Weighted clusters for a compass-type model on a bond-depleted square lattice, K = (−1, −0.5, −0.4)

Spins 1/2 with Pauli matrices σ = (X, Y, Z) sit on an infinite square lattice with 1/4 of its bonds removed. Its 2D cell has four sites (A, B1, B2, C), and B1(0,1) is B1 shifted by (0,1) cells. Each cell's six bonds form three symmetry classes:
class 1, K₁ = −1: x-bond A–B2; y-bond A–B1 (making three-site paths)
class 2, K₂ = −0.5: x-bond B2–C; y-bond B1–C (making three-site paths)
class 3, K₃ = −0.4: x-bond A–B1(0,1); y-bond A–B2(1,0) (making three-site paths)
H = Σ K σᵞᵢσᵞⱼ counts each bond once. Here γ is the bond's own axis. Bound the ground-state energy per site, e.

Bounds are rounded outwards (lower ones down, upper ones up). Gaps and percentages come from the printed numbers.

Let k₁, k₂, k₃ be the means of ⟨σᵞσᵞ⟩ over each class. Then e = −0.5 k₁ − 0.25 k₂ − 0.2 k₃. A symmetry that permutes the bonds' axes permutes X, Y and Z with them, by a rotation that includes time reversal if the permutation is odd. A site's half of its bonds splits by axis into anticommuting sums, with norms (0.7, 0.7) at A, (0.2, 0.75) at B1 and (0.25, 0.25) at C. Their squares add, so e ≥ −(1/4)√(0.7² + 0.7²) − (1/2)√(0.2² + 0.75²) − (1/4)√(0.25² + 0.25²) ≥ −0.7240.

Any state bounds e from above. These repeat a unit along the given cell vectors, perhaps with commuting or disjoint gates on top, so that interval arithmetic can evaluate them on the infinite lattice.
optimized unit | repeated by | e ≤
four unentangled spins | (1,0) (0,1) | −0.5488
four spins with 6 commuting gates exp(−iθSᶻSᶻ), one a bond, in local axes | (1,0) (0,1) | −0.5827
one 16-site cluster | (2,−2) (1,1) | −0.5854
one 16-site cluster joined by two 4-site and one 3-site gate | (2,0) (1,−2) | −0.5902

For Anderson's cluster bound, spread one cell's total couplings, −2 for k₁, −1 for k₂ and −0.8 for k₃, over the matching terms in a cluster, to make an operator W. Averaged over its symmetry copies, ⟨W⟩ = 4e in the ground state, so e ≥ λ/4 for its lowest eigenvalue λ. The weights can be tuned, and other terms added with weights that cancel over equivalent places, since neither changes that average. These are four of 34 clusters tried with tuned weights, each the best trade-off of bound and simplicity in its size range, except IV, picked as a weaker contrast:
I, B1 with its three neighbours and two further sites: B1, A(0,−1), A, C, B2, B1(0,−1)
II, A with two of its four neighbours and five further sites: A, B1, B2, C, A(−1,0), A(0,−1), B1(0,−1), B2(−1,0)
III, C with its two neighbours and eight further sites: C, B1, B2, A, A(−1,0), A(0,−1), B1(−1,0), B2(0,−1), A(−1,−1), B1(0,−1), B2(−1,0)
IV, an octagon with two of its nine neighbours and one further site: A, B1, A(0,−1), B2(1,−1), A(1,−1), B1(1,0), C(1,0), B2(1,0), B1(0,−1), B2(0,−1), C(0,−1)

The table has certified lower bounds on e, with the number of free weights in brackets. The gap is from a row's best bound to the best trial state's energy, relative to that energy's magnitude, 0.5902.
cluster | sites | bonds by class | equal weights | tuned weights | added pair terms | added four-site terms | gap | seconds
I | 6 | 3+2+1 | −0.6394 | −0.6245 (3) | −0.6198 (11) | −0.6198 (21) | 5.0% | 0.2
II | 8 | 4+2+2 | −0.6428 | −0.6173 (1) | −0.6173 (3) | not run | 4.6% | 0.2
III | 11 | 6+2+4 | −0.6181 | −0.6121 (3) | −0.6121 (18) | not run | 3.7% | 2
IV | 11 | 4+4+4 | −0.6804 | −0.6360 (3) | −0.6185 (14) | not run | 4.8% | 6
On III, tuned weights close 22% of the gap from −0.6181 and added pair terms none.

Number the sites of III from 1 to 11. Each row's terms share its weight evenly.
for | terms | equal weight | mean in a ground state of that W | tuned weight
k₁ | 2–4, 3–4 | −2/3 | 0.693 | −0.78
k₁ | 5–7, 6–8 | −2/3 | 0.648 | −0.52
k₁ | 5–11, 6–10 | −2/3 | 0.712 | −0.7
k₂ | 1–2, 1–3 | −1 | 0.697 | −1
k₃ | 2–6, 3–5 | −0.4 | 0.411 | −0.65
k₃ | 7–9, 8–9 | −0.4 | 0.605 | −0.15
Equal weights let k₃ be 0.411 on 2–6 but 0.605 on the equivalent 7–9. Tuning gives these two terms the weights −0.33 and −0.075, and both means become 0.495 in a mixture of the tuned W's lowest states. With these rounded weights, interval Cholesky factorization proves W ≥ −2.4483, so e ≥ −0.6121.

So −0.6121 ≤ e ≤ −0.5902, which is 0.0414 to 0.0633 below the unentangled state's −0.5488. Diagonalizing 16 sites with periods (2,0) (0,2) gives an uncertified −0.5985.
uncertified mean | optimum of cluster III | best trial state | difference × coefficient in e
k₁ | 0.6831 | 0.6822 | 0.0005
k₂ | 0.6863 | 0.6869 | −0.0002
k₃ | 0.4948 | 0.3871 | 0.0215
The last column adds up to 0.0218, which differs from cluster III's gap of 0.0219 owing to rounding.

Retuning cluster III, without added terms, at other values of K₃ gives these bounds, beside its uncertified means:
K₃ | e ≥ | k₁ | k₂ | k₃
−1 | −0.7881 | 0.61 | 0.63 | 0.65
−0.8 | −0.7245 | 0.63 | 0.64 | 0.62
−0.6 | −0.6652 | 0.66 | 0.67 | 0.56
−0.2 | −0.5667 | 0.70 | 0.70 | 0.41
0 | −0.5304 | 0.71 | 0.71 | 0.01
0.4 | −0.6121 | 0.68 | 0.69 | −0.49
Used as a trial state at another K₃, the original ground state has energy e + (0.5 k₃)(K₃ + 0.4), which can't be below that row's bound. Since e ≤ −0.5902, K₃ = 0 gives k₃ ≥ (−0.5304 + 0.5902)/0.2 ≥ 0.299 and K₃ = −1 gives k₃ ≤ (−0.7881 + 0.5902)/(−0.3) ≤ 0.660.